The ground-state spin of Fe₇ as a sulfide-bridged trigonal prism with one end capped

All 7 sites are Fe³⁺ (s = 5/2). H = Σ J Sᵢ·Sⱼ over 12 bonds (model values, cm⁻¹):
J = 400 on 1–2, 1–3, 1–4, 2–3, 2–4, 3–4, 5–6, 5–7, 6–7
J = 250 on 2–5, 3–6, 4–7
Without diagonalizing, which total spin from 1/2 to 35/2 has the least energy E(S)? M is the total Sᶻ.

Bounds, including those in the coupled state's steps, are rounded outwards (lower ones down, upper ones up) unless marked “about”. Differences and the percentage come from the printed bounds.

Lieb–Mattis fails on the loop 1–2–3–1, with its 3 antiferromagnetic bonds. A best collinear state turns 3, 4, 5 down and frustrates 1–2, 3–4, 6–7, for an energy −27187.5 + 2×7500 = −12187.5 and |M| = 5/2.

S(A) sums the spins on the sites A, and a ⊗ b → c gives the sizes of two spins and of their sum. In a coupled state Sᵢ acts as gᵢS(A) (projection theorem), with g = 1 at first. Joining A to B adds the energy K times the product S(A)·S(B), where K = Σ J gᵢgⱼ over the bonds between them:
  Align S(2,6) to 5: g = 1/2.
  S(2,6) with S₃, 5 ⊗ 5/2 → 5/2: product (8.75 − 30 − 8.75)/2 = −15, K = 400×(1/2) + 250×(1/2) = 325, energy −4875; g scales by (30 − 15)/8.75 = 12/7 and −5/7.
  S(2,3,6) with S₅, 5/2 ⊗ 5/2 → 1: product (2 − 8.75 − 8.75)/2 = −7.75, K = 250×(6/7) + 400×(6/7) = 3900/7, energy −30225/7; g scales by 1/2 and 1/2.
  S(2,3,5,6) with S₇, 1 ⊗ 5/2 → 3/2: product (3.75 − 2 − 8.75)/2 = −3.5, K = 400×(1/2) + 400×(3/7) = 2600/7, energy −1300; g scales by (2 − 3.5)/3.75 = −2/5 and 7/5.
  S₁ with S(2,3,5,6,7), 5/2 ⊗ 3/2 → 4: product (20 − 8.75 − 3.75)/2 = 3.75, K = 400×(−6/35) + 400×(1/7) = −80/7, energy −300/7; g scales by (8.75 + 3.75)/20 = 5/8 and 3/8.
  S(1,2,3,5,6,7) with S₄, 4 ⊗ 5/2 → 3/2: product (3.75 − 20 − 8.75)/2 = −12.5, K = 400×(5/8) + 400×(−9/140) + 400×(3/56) + 250×(21/40) = 10555/28, energy < −4712.
So min E ≤ −4875 − 30225/7 − 1300 − 300/7 − 4712 < −15247, with S = 3/2. A matrix-product state certifies E(1/2) ≤ −16121. Any sector with a lower bound above that is out.

Split H − 1250M into solvable pieces, whose minima add up to a lower bound. M′ is a piece's own M:
  250 S₂·S₅ − 250M′ is least at 5/2 ⊗ 5/2 → 0: 250×(−8.75) − 250×0 = −2187.5; likewise S₃·S₆ and S₄·S₇
  200 S(5,6,7)² − 1000M′ is least at spin 3/2: 200×3.75 − 1000×(3/2) = −750
  200 S(1,2,3,4)² − 1000M′ is least at spin 2: 200×6 − 1000×2 = −800
The pieces' fields total 1000 on 1; 1000 + 250 = 1250 on 2…7. The field missing on single spins costs at most 250×(5/2) = 625. Subtract the squares' s(s+1) terms, 12250. The sum is −3×2187.5 − 750 − 800 − 625 − 12250 = −20987.5, so at M = S, E(S) ≥ −20987.5 + 1250S. That reaches −16121 at S ≈ 3.89, and excludes S ≥ 9/2.

A moment bound minimizes ⟨H⟩ requiring only ⟨O†O⟩ ≥ 0 for spin polynomials O of a given degree (at degree 3, scalars and vectors on connected sites), and that S² acts as S(S+1) in the moments used. Optimality adds two facts about a sector's lowest state: ⟨[H, Sᵢ·Sⱼ×Sₖ]⟩ = 0, and ⟨[O, [H, O]]⟩ ≥ 0 for O = Σ c Sᵢ·Sⱼ. Certified bounds on E(S) (costs are for S = 1/2), with a dash where one wasn't run:
S | multiplets | degree 1 (6 moments, <0.1 s) ≥ | degree 2 (56, <0.1 s) ≥ | + optimality (56, 0.1 s) ≥ | + degree 3 (286, 0.5 s) ≥ | trial ≤
1/2 | 1050 | −18550 | −16510 | −16425 | −16188 | −16121
3/2 | 1974 | −18393 | −16366 | −16281 | −16050 | −15978
5/2 | 2666 | −17938 | −15912 | – | – | –
7/2 | 3060 | −17194 | −15089 | – | – | –
The spins not listed are already excluded.

Degree 1 removes none; degree 2 removes S = 5/2 and 7/2; optimality removes none; degree 3 removes S = 3/2. E(1/2) is enclosed to 67 cm⁻¹ (0.42% of 16121). So the ground state has S = 1/2, and not the collinear 5/2. The lowest level of another spin lies between −16050 + 16121 = 71 and −15978 + 16188 = 210 cm⁻¹ higher. In H − hM, no higher spin crosses before h = 71 cm⁻¹, about 76 T at g = 2 (0.9337 cm⁻¹ per tesla).

Uncertified, symmetrized ⟨Sᵢ·Sⱼ⟩ at S = 1/2 in the last relaxation (trial state in brackets), for one bond of each symmetry class: −2.69 (−2.67) on 1–2, −2.65 (−2.66) on 2–3, −6.85 (−6.76) on 2–5, −3.87 (−3.87) on 5–6.